XY triangular-lattice fragment of four spins with a mode that reaches two spins

With Pauli matrices X, Y, Z, and no cut-off on the quanta, whose energy is the unit,
H = h + a†a + gV(a + a†), g = 1,
h = 0.5(X₁X₂ + Y₁Y₂ + X₂X₃ + Y₂Y₃ + X₂X₄ + Y₂Y₄ + X₃X₄ + Y₃Y₄),
V = X₂ + X₄.
Enclose the lowest energy E.

Bounds, which may include a small safety margin, are rounded outwards (lower ones down, upper ones up). Gaps come from the printed numbers.

h has the lowest level −2.000. With |A|² = A†A, dropping |a + gV|² leaves h − V² ≥ −5.294, where
V² = 2 + 2X₂X₄.
The bound ignores the commutators
C = [h, V] = −i(Y₁Z₂ + Z₂Y₃ + Y₂Z₄ + Z₂Y₄ + Y₃Z₄),
D = [V, C] = −2(Y₁Y₂ + Y₂Y₃ + Y₃Y₄) − 4(Y₂Y₄ − Z₂Z₄),
C†C = 5 + 2(Y₁Y₃ + Y₁Y₄ + Y₂Y₃ + X₂X₄ + Z₂Z₄ + Y₃Y₄) + 2Y₁Z₂Y₃Z₄.

Eigenstates have ⟨[H, Va]⟩ = ⟨(C − V)a − gV²⟩ = 0. Adding cg times this and its adjoint turns the square into |a + g(1 − c)V − gcC|², and leaves h − g²[(1 + c²)V² − c(1 − c)D + c²C†C]. Its lowest level, a lower bound on E for any c, is at least −5.239 at c = 0.02, −5.220 at 0.03, −5.196 at 0.05, −5.218 at 0.1 and −5.364 at 0.15 (near the best of eleven values tried, 10 ms in all). For c = 0.05 the operator is
h − 1.0025V² + 0.0475D − 0.0025C†C = −2.0175 + 0.5(X₁X₂ + X₂X₃ + X₃X₄) + 0.405Y₁Y₂ − 0.005(Y₁Y₃ + Y₁Y₄) + 0.4(Y₂Y₃ + Y₃Y₄) − 1.51X₂X₄ + 0.31Y₂Y₄ + 0.185Z₂Z₄ − 0.005Y₁Z₂Y₃Z₄.

The adiabatic bound works with the coordinate q = (a + a†)/2 instead. The zero-point energy of an oscillator of frequency κ gives a†a ≥ (1 − κ²)q² − (1 − κ)/2, and what is left can be minimized at each q. The lowest level of h + 2qV is concave in q, so it lies above its chords, and its slope is at most 4 in size. At q = 0, ±0.4, …, ±2.4 it is at least −2.001, −2.952, −4.413, −5.953, −7.52, −9.098, −10.683. With κ = 0.05 the worst piece is −1.208 − 3.945q + 0.9975q² − 0.475, at q ≈ 1.977, so E ≥ −5.584. A finer and wider grid gives −5.584 at κ = 0.05, and a coherent state at q = 2 gives E ≤ −5.097.

Ritz gives −2.945 with 1 quantum, −3.667 with 2, −4.517 with 4, −5.047 with 8 and −5.1036246 with 16. From below, E ≥ x if every 16×16 pivot Fₙ = h + n − x − (n + 1)g²VFₙ₊₁⁻¹V is positive, where a completed square shows Fₙ ≥ n/2 for large n. With that and Ritz at 34 quanta, E is in [−5.1036339, −5.1036338] (80 ms). Relative to the shift from h's level (≈ 3.10) the gaps are 6.1% (square), 3.0% (commutator) and 15% (adiabatic).

uncertified means | h | V² | D | C†C
lowest level at c = 0 | −1.48 | 3.81 | 3.25 | 4.05
at c = 0.05 | −1.40 | 3.85 | 1.65 | 3.92
Ritz state, with ⟨a†a⟩ ≈ 3.9 | −1.20 | 3.95 | 1.11 | 6.72

As g varies, with the lower bounds on the left:
g | square | commutator (c) | adiabatic (κ) | E | coherent state
0.25 | −2.135 | −2.107 (0.2) | −2.167 (0.7) | [−2.075, −2.074] | −1.999
0.5 | −2.633 | −2.548 (0.2) | −2.742 (0.25) | [−2.426, −2.425] | −2.314
0.75 | −3.670 | −3.562 (0.1) | −3.885 (0.1) | [−3.433, −3.432] | −3.412
1 | −5.294 | −5.196 (0.05) | −5.584 (0.05) | [−5.104, −5.103] | −5.097
1.5 | −10.182 | −10.090 (0.03) | −10.544 (0.05) | [−10.048, −10.047] | −10.046
2 | −17.139 | −17.058 (0.02) | −17.527 (0) | [−17.027, −17.026] | −17.026